Temple's inequality for a sech-type well in two-dimensional hyperbolic space

(a) A particle in two-dimensional hyperbolic space of curvature −1 has H = −∇² + V with V = −8 sech²r + 4 sech⁴r (ħ²/2m = 1), where r is the distance from a fixed point. E₀ is its lowest energy. Enclose E₀ from the mean and variance of H in simple states, with a proved bound on the next level.
(b) As in (a), with V = −12 sech²r + 4 sech⁴r.
(c) As in (a), with V = −36 sech²r + 4 sech⁴r.

Bounds are rounded outwards (lower ones down, upper ones up), and energy variances are rounded up. Gaps and percentages come from the rounded numbers as printed.

(a) The ground state has no node, so work among radial states. Here ∇²ψ = ψ″ + ψ′ coth r, with weight sinh r. Put y = sech²r ∈ (0, 1], so that y′ = −2y tanh r, tanh²r = 1 − y and V = 4y² − 8y.

Let E₁ be the bottom of the rest of the spectrum in this sector. The Pöschl–Teller potential V₀ = −35y/4 has levels eₙ = 1/4 − (2 − 2n)² for n < 1, and a continuum from 1/4. Since
  V − V₀ = 3y/4 + 4y² ≥ 0
min–max gives E₁ ≥ 1/4.

If E₁ ≥ ρ, then (H − E₀)(H − ρ) ≥ 0, so a state of mean energy η < ρ and variance σ² gives Temple's bounds η − σ²/(ρ − η) ≤ E₀ ≤ η. Take ρ = 1/4.

For ψ = φ = (sech r)^(3/2), (H + 3/4)ψ = (4y² − 17y/4)φ. Averaging over the normalized φ², ⟨yⁿ⁺¹⟩/⟨yⁿ⟩ = (n + 1)/(n + 2), so ⟨y⟩ = 1/2, ⟨y²⟩ = 1/3, ⟨y³⟩ = 1/4 and ⟨y⁴⟩ = 1/5. Then
  (ψ, (H + 3/4)ψ) = ⟨−17y/4 + 4y²⟩ = −17/8 + 4/3 = −19/24
  ‖(H + 3/4)ψ‖² = ⟨289y²/16 − 34y³ + 16y⁴⟩ = 289/48 − 17/2 + 16/5 = 173/240
so η = −3/4 − 19/24 = −37/24 and σ² = 173/240 − (19/24)² = 271/2880. Thus E₀ ≥ −37/24 − (271/2880)/(1/4 + 37/24) = −1371/860 > −1.595.

So −1.595 ≤ E₀ ≤ −1.541, a gap of 3.0% of the binding energy (1.81 below the continuum at 1/4). Numerically (uncertified) E₀ ≈ −1.5627. On the same scale the lower bound misses it by 1.8%, and the upper by 1.2%. Weinstein's η − σ, which is first order in σ, gives only E₀ ≥ −1.849 for this state.

(b) Put y = sech²r ∈ (0, 1], so that y′ = −2y tanh r, tanh²r = 1 − y and V = 4y² − 12y.

The Pöschl–Teller potential V₀ = −12y has levels eₙ = 1/4 − (5/2 − 2n)² for n < 5/4, and a continuum from 1/4. Since
  V − V₀ = 4y² ≥ 0
min–max gives E₁ ≥ 0.

Take ρ = 0.

For ψ = φ = (sech r)^(9/4), (H + 45/16)ψ = (4y² − 75y/16)φ. Averaging over the normalized φ², ⟨yⁿ⁺¹⟩/⟨yⁿ⟩ = (4n + 7)/(4n + 11), so ⟨y⟩ = 7/11, ⟨y²⟩ = 7/15, ⟨y³⟩ = 7/19 and ⟨y⁴⟩ = 7/23. Then
  (ψ, (H + 45/16)ψ) = ⟨−75y/16 + 4y²⟩ = −525/176 + 28/15 = −2947/2640
  ‖(H + 45/16)ψ‖² = ⟨5625y²/256 − 75y³/2 + 16y⁴⟩ = 2625/256 − 525/38 + 112/23 = 146293/111872
so η = −45/16 − 2947/2640 = −2593/660 and σ² = 146293/111872 − (2947/2640)² < 0.0616. Thus E₀ ≥ −2593/660 − 0.0616/(2593/660) > −3.9445.

So −3.9445 ≤ E₀ ≤ −3.9287, a gap of 0.39% of the zero-point energy (4.06). Numerically (uncertified) E₀ ≈ −3.93515. On the same scale the lower bound misses it by 0.23%, and the upper by 0.16%. Weinstein's η − σ, which is first order in σ, gives only E₀ ≥ −4.1770 for this state.

(c) Put y = sech²r ∈ (0, 1], so that y′ = −2y tanh r, tanh²r = 1 − y and V = 4y² − 36y.

The Pöschl–Teller potential V₀ = −30y has levels eₙ = 1/4 − (9/2 − 2n)² for n < 9/4, and a continuum from 1/4. Since
  V − V₀ + 9/4 = 9/4 − 6y + 4y² = 4(y − 3/4)² ≥ 0
min–max gives E₁ ≥ −6 − 9/4 = −33/4.

Take ρ = −33/4.

For ψ = φ = sech⁵r, (H + 20)ψ = (4y² − 6y)φ. Averaging over the normalized φ², ⟨yⁿ⁺¹⟩/⟨yⁿ⟩ = (2n + 9)/(2n + 11), so ⟨y⟩ = 9/11, ⟨y²⟩ = 9/13, ⟨y³⟩ = 3/5 and ⟨y⁴⟩ = 9/17. Then
  (ψ, (H + 20)ψ) = ⟨−6y + 4y²⟩ = −54/11 + 36/13 = −306/143
  ‖(H + 20)ψ‖² = ⟨36y² − 48y³ + 16y⁴⟩ = 324/13 − 144/5 + 144/17 = 5076/1105
so η = −20 − 306/143 = −3166/143 and σ² = 5076/1105 − (306/143)² < 0.0147. Thus E₀ ≥ −3166/143 − 0.0147/(−33/4 + 3166/143) > −22.14092.

So −22.14092 ≤ E₀ ≤ −22.13986, a gap of 0.011% of the zero-point energy (9.86). Numerically (uncertified) E₀ ≈ −22.140440. On the same scale the lower bound misses it by 0.0049%, and the upper by 0.0059%. Weinstein's η − σ, which is first order in σ, gives only E₀ ≥ −22.26111 for this state.